Delsarte–Yudin bounds for 13 axes on ℝP³ with the flat-topped repulsion exp(−(r/0.7)⁸)

N = 13 undirected axes in ℝ⁴ act as classical particles. Two at an angle θ have the distance r = sin θ. (As unit quaternions they are orientations of a rigid body, and θ is half the rotation angle.) The energy E sums exp(−(r/0.7)⁸) over all 78 pairs, and E₀ is its minimum. Particles may coincide.

Bounds are rounded outwards (lower ones down, upper ones up). Gaps and the slack on the trial come from the printed bounds.

Write exp(−(r/0.7)⁸) as f(t), with t = cos²θ. The zonal polynomials of ℝP³ are P₁ = (4t − 1)/3, P₂ = (16t² − 12t + 1)/5, P₃ = (64t³ − 80t² + 24t − 1)/7, P₄ = (256t⁴ − 448t³ + 240t² − 40t + 1)/9, P₅ = (1024t⁵ − 2304t⁴ + 1792t³ − 560t² + 60t − 1)/11, … By the addition theorem, each structure factor S_k = 1 + (2/13) Σ_pairs P_k(t) is a sum of squares. For h = Σ c_k P_k,
E = 84.5 c₀ − 6.5 h(1) + Σ_pairs (f − h) + 6.5 Σ_(k≥1) c_k S_k,
so E₀ ≥ 84.5 c₀ − 6.5 h(1) if h ≤ f and c₁, c₂, … ≥ 0. Numerically f = 0.157 + 0.823 P₁ + 0.527 P₂ − 0.384 P₃ − 0.390 P₄ + 0.173 P₅ + 0.208 P₆ + … The negative P₃ term rules out h = f.

Linear programs find h, and interval arithmetic proves h ≤ f. The dual optimum (uncertified) gives a particle w partners at each contact point t, and its first negative S_k shows the least degree worth trying next.
degree | t (w) with w ≥ 0.01 | f(t) | lower bound | next S_k ≤ −0.002 (k ≤ 20) | seconds
1 | 0.188 (12) | 0.001 | 0.040 | S₂ = −0.65 | 0.09
2 | 0 (3.9), 0.278 (8.1) | 3×10⁻⁸, 0.009 | 0.469 | S₅ = −0.21 | 0.1
5 | 0.01 (4.2), 0.283 (7.8) | 6×10⁻⁸, 0.01 | 0.517 | – | 0.1

The best of 300 descents has, numerically, 5 kinds of site (5 + 5 + 1 + 1 + 1), with t from 0.01 to 0.338. Its S_k start 0.0099, 0.067, 1.4, 1.5, 0.35, 1.1. Its verified energy gives 0.517 ≤ E₀ ≤ 0.914. Relative to the upper bound, the gap is 96% at degree 1, 49% at 2 and 43% at 5.

A short certificate is exactly
h = 0.0481 + 0.28 P₁ + 0.226 P₂,
with h ≤ f proved on 11 subintervals. It has h(1) = 0.5541 against f(1) = 1, so E₀ ≥ 0.462. Its slack on the trial is 0.452. From unrounded values, the S_k supply 25.8% of that, including S₁ (4.0%) and S₂ (21.8%). The table shares out the rest, assigning the trial's pairs to the nearest local minimum of f − h.
t | P₁, P₂ | f | h | pairs | share of slack
0 | −0.333, 0.2 | 3×10⁻⁸ | −3×10⁻⁵ | 30 | 21.9%
0.278 | 0.037, −0.22 | 0.0090 | 0.0089 | 48 | 52.3%
1 | 1, 1 | 1.0000 | 0.5541 | 0 | 0%

The same h gives E₀ ≥ 0.02405N² − 0.27705N for every N.
N | lower | trial's sites × occupancy | upper
11 | −0.138 | 11×1 | 0.129
12 | 0.1386 | 12×1 | 0.1985
13 | 0.462 | 13×1 | 0.914
14 | 0.835 | 14×1 | 1.735
15 | 1.25 | 1×2 + 13×1 | 2.86
A negative bound says less than E₀ ≥ 0, which holds as f ≥ 0.